Confining the equilibrium size of ³A₂u in two electrons on four charges 2/3 (square)

Two electrons move in the continuum around fixed point charges: X(1), X(2), X(3) and X(4) go round a square of side R. In atomic units Ĥ = h₁ + h₂ + 1/r₁₂ + C/R, with h = −∇²/2 − (2/3)/r_X(1) − (2/3)/r_X(2) − (2/3)/r_X(3) − (2/3)/r_X(4). Here C/R is the centres' exact repulsion, so C is 4·(4/9)/1 + 2·(4/9)/1.414 ≈ 2.406. The point group is D4h, with X(1) at (0.71, 0, 0)R, X(2) at (0, 0.71, 0)R, X(3) at (−0.71, 0, 0)R and X(4) at (0, −0.71, 0)R. E(R) is the lowest level in ³A₂u (transforming like z). Where is its minimum, with the shape held fixed?

Bounds are rounded outwards (lower ones down, upper ones up), C is rounded down in the bound for small R, and each chord's constant term comes from its rounded slope. Gaps and the percentage come from the printed numbers, and the gaps are rounded up.

At each size, h is replaced by certified lower bounds on its levels, and 1/r₁₂ by the smaller (Q r₁₂ Q)⁻¹ on a set Q of orbital pairs. That is Bazley's lower bound on E, and it also gives a ρ below the next level. A normalized ψ of K correlated Gaussians gives the upper bound λ, with residual r = (Ĥ − λ)ψ. For a shift c that makes Ĥ + c positive, (Ĥ − E)(Ĥ − ρ)/(Ĥ + c) ≥ 0. This weighted form of Temple's inequality puts E within the gap μ(ρ + c)/(ρ − λ) of λ, for a certified μ ≥ ⟨r|(Ĥ + c)⁻¹|r⟩, rounded up far enough to cover the rounding of λ. An uncertified scan with a small basis locates the well and guides the choice of sizes. At R = 3.1, where ρ = −0.339 and c = 1.794:

K | λ | weighted gap
8 | −0.4258 | 0.00118·1.455/0.0868 ≤ 0.0198
16 | −0.42632 | 0.000215·1.455/0.08732 ≤ 0.00359
32 | −0.426404 | 2.32×10⁻⁵·1.455/0.087404 ≤ 0.000387
64 | −0.4264120 | 3.67×10⁻⁶·1.455/0.0874120 ≤ 0.0000611
128 | −0.4264132 | 7.77×10⁻⁷·1.455/0.0874132 ≤ 0.0000130

The well's lowest upper bound is U = −0.4264132, at R = 3.1. Other sizes, each with its own c, can do with fewer Gaussians where they lie well above that:

R | Bazley | ρ | K | λ | weighted gap | best lower bound L | seconds
1.5 | −0.2487 | −0.075 | 8 | −0.2449 | 0.00138·2.681/0.1699 ≤ 0.0218 | −0.2487 | 14
2.6 | −0.4229 | −0.300 | 32 | −0.419064 | 2.31×10⁻⁵·1.625/0.119064 ≤ 0.000316 | −0.419380 | 21
2.98 | −0.4292 | −0.316 | 128 | −0.42606268 | 7.18×10⁻⁷·1.507/0.11006268 ≤ 0.00000984 | −0.42607252 | 130
3.07 | −0.4298 | −0.339 | 128 | −0.4263887 | 8.51×10⁻⁷·1.468/0.0873887 ≤ 0.0000143 | −0.4264030 | 120
3.1 | −0.4297 | −0.339 | 128 | −0.4264132 | 7.77×10⁻⁷·1.455/0.0874132 ≤ 0.0000130 | −0.4264262 | 130
3.135 | −0.4297 | −0.340 | 128 | −0.4263928 | 8.56×10⁻⁷·1.443/0.0863928 ≤ 0.0000143 | −0.4264071 | 120
3.21 | −0.4294 | −0.341 | 128 | −0.4261855 | 7.94×10⁻⁷·1.44/0.0851855 ≤ 0.0000135 | −0.4261990 | 130
3.55 | −0.4257 | −0.344 | 64 | −0.4230483 | 4.10×10⁻⁶·1.389/0.0790483 ≤ 0.0000721 | −0.4231204 | 40
5.2 | −0.3912 | −0.349 | 8 | −0.3891 | 0.00123·1.339/0.0401 ≤ 0.0411 | −0.3912 | 12
11 | −0.3241 | −0.308 | 8 | −0.3218 | 0.00143·1.564/0.0138 ≤ 0.1621 | −0.3241 | 13
23 | −0.3105 | −0.312 | 8 | −0.298 | no bound | −0.3105 | 21

Scaling lengths by R turns R²Ĥ into a kinetic energy plus R times a fixed potential, so R²E is concave and lies above its chords. Between sizes a and b, R²(E − U) is therefore at least its own chord less |U|(R − a)(b − R). Give each size with L > U the reach w = R√((L − U)/|U|), rounded down. By Cauchy–Schwarz, E stays above U between two sizes whose reaches add up to more than the step between them:

R | L − U | w | w + next w, against the step
1.5 | 0.1777132 | 0.968 | 1.301 > 1.1
2.6 | 0.0070332 | 0.333 | 0.4172 > 0.38
2.98 | 0.00034068 | 0.0842 | 0.0992 > 0.09
3.07 | 0.0000102 | 0.015 | —
3.1 | −0.0000130 | no reach | —
3.135 | 0.0000061 | 0.0118 | 0.0837 > 0.075
3.21 | 0.0002142 | 0.0719 | 0.3829 > 0.34
3.55 | 0.0032928 | 0.311 | 1.801 > 1.65
5.2 | 0.0352132 | 1.49 | 6.87 > 5.8
11 | 0.1023132 | 5.38 | 17.28 > 12
23 | 0.1159132 | 11.9 | —

For small R, uniting the centres and dropping the electrons' repulsion (1s 2s, charge 8/3) gives E ≥ −40/9 + 2.4063/R, which is at least 0.36 up to R = 0.5. Its reach there is 0.679, and 1.647 > 1 joins it to R = 1.5. Over R ≤ 23, then, E is lowest between R = 3.07 and 3.135 (±1.0%), which proves a local minimum. The chords there, rounded down to R²E ≥ 4.0808929 − 2.6383383R and 4.1275966 − 2.6534040R, keep E above −0.426429 and −0.426432, so that minimum is in [−0.426432, −0.4264132]. Reaching R = 23 from there costs at least 0.1159132. The minimum is at least 0.018012 above separated centres with one 1s electron on a charge 2/3 and one 1s electron on another charge 2/3 (−2/9 − 2/9 = −4/9). Bazley's bounds alone first exceed U at R = 2.6 and 3.55, going outwards.